Is (μ⁺, μ⁺, e⁻) bound?

With rounded mass ratios and Coulomb forces alone, (μ⁺, μ⁺, e⁻) has masses 210, 210 and 1 and charges 1, 1 and −1. In the 3D continuum (ħ = 1),
H = p₁²/420 + p₂²/420 + p₃²/2 + 1/r₁₂ − 1/r₁₃ − 1/r₂₃.
E is the bottom of the spectrum at zero total momentum, with no exchange symmetry imposed.

Final and intermediate bounds are rounded outwards (lower ones down, upper ones up), with their coefficients rounded in the safe direction. Percentages come from the printed numbers.

1. The threshold. The atom 13 has reduced mass 210/211 and energy −105/211, so binding means E < −105/211 ≈ −0.49763.

2. One exponential. Any state's mean energy bounds E from above. Put r₁₂ = x + y, r₁₃ = x + z, r₂₃ = y + z, with volume r₁₂r₁₃r₂₃ dx dy dz. For the weight exp(−αx − βy − γz), let Π = αβγ. In units of 1/Π³, the overlap (the integral of 1) is 2(α + β + γ)(αβ + αγ + βγ) − 4Π, and the integral of 1/r₁₂ is 2α²β² + (α + β + γ)Π. By parts, ψ = e^(−F) has ⟨p²⟩ = ⟨∇²F⟩/2. Between two exponentials with exponents a, b and a′, b′ at a particle, its p² gives (a + b)(a′ + b′) − (ab′ + a′b)(1 − cos θ), with θ the angle there, and the integral of 1 − cos θ₁ is 4α²(β + γ). Take ψ = exp(−r₁₂/2 − 6r₂₃).
ψ² has (α, β, γ) = (1, 13, 12), Π = 156 and overlap 2·26·181 − 4·156 = 8788. 1/r₁₂ gives 2·13² + 4056 = 4394, 1/r₁₃ gives 2·12² + 4056 = 4344 and 1/r₂₃ gives 2·156² + 4056 = 52728.
Then p₁² gives (1/2)·4394 = 2197, p₂² gives (1/2)·4394 + 6·52728 = 318565 and p₃² gives 6·52728 = 316368. The kinetic energy is (1/420)·2197 + (1/420)·318565 + (1/2)·316368 = 33379021/210 and the net attraction is −4394 + 4344 + 52728 = 52678.
Multiplying the exponents by λ gives ⟨H⟩ ≤ 18.0870λ² − 5.99431λ. At λ ≈ 0.1657, E ≤ −5.99431²/(4·18.0870) ≤ −0.49665. That is 0.20% above −105/211.

3. Two exponentials. Take ψ = φ + χ, with φ = exp(−r₁₂ − 9r₁₃ − 2r₂₃) and χ = exp(−r₁₂ − 2r₁₃ − 9r₂₃).
φ² has (α, β, γ) = (20, 6, 22), Π = 2640 and overlap 2·48·692 − 4·2640 = 55872. 1/r₁₂ gives 2·120² + 126720 = 155520, 1/r₁₃ gives 2·440² + 126720 = 513920 and 1/r₂₃ gives 2·132² + 126720 = 161568.
Then p₁² gives 155520 + 9·513920 = 4780800, p₂² gives 155520 + 2·161568 = 478656 and p₃² gives 9·513920 + 2·161568 = 4948416. The kinetic energy is (1/420)·4780800 + (1/420)·478656 + (1/2)·4948416 = 87035568/35 and the net attraction is −155520 + 513920 + 161568 = 519968.
φχ has (α, β, γ) = (13, 13, 22), Π = 3718 and overlap 2·48·741 − 4·3718 = 56264. 1/r₁₂ gives 2·169² + 178464 = 235586, 1/r₁₃ gives 2·286² + 178464 = 342056 and 1/r₂₃ gives 2·286² + 178464 = 342056. The three 1 − cos θ give 23660, 23660 and 50336.
Then p₁² gives 30·56264 − 11·23660 = 1427660, p₂² gives 30·56264 − 11·23660 = 1427660 and p₃² gives 121·56264 − 85·50336 = 2529384. The kinetic energy is (1/420)·1427660 + (1/420)·1427660 + (1/2)·2529384 = 26701298/21 and the net attraction is −235586 + 342056 + 342056 = 448526.
χ² mirrors φ², so φχ counts with the relative weight (120/169)³ ≈ 0.3580005. The sums are about 76014.54 for the norm, 2941925 for the kinetic energy and 680540.5 for the attraction.
Multiplying the exponents by λ gives ⟨H⟩ ≤ 38.7022λ² − 8.95276λ. At λ ≈ 0.1157, E ≤ −8.95276²/(4·38.7022) ≤ −0.51774.

Result: E ≤ −0.51774. The system is bound by at least 0.51774 − 105/211 ≥ 0.02010, or about 4.0% of the atom's binding energy, which step 2's state missed.
Step 3's state has ⟨1/r₁₂⟩ ≤ 0.366, ⟨1/r₁₃⟩ ≈ 0.700 and ⟨1/r₂₃⟩ ≈ 0.700. So it stays below −105/211 while the coefficient of 1/r₁₂ is under 1 + 0.02010/0.366 ≥ 1.054.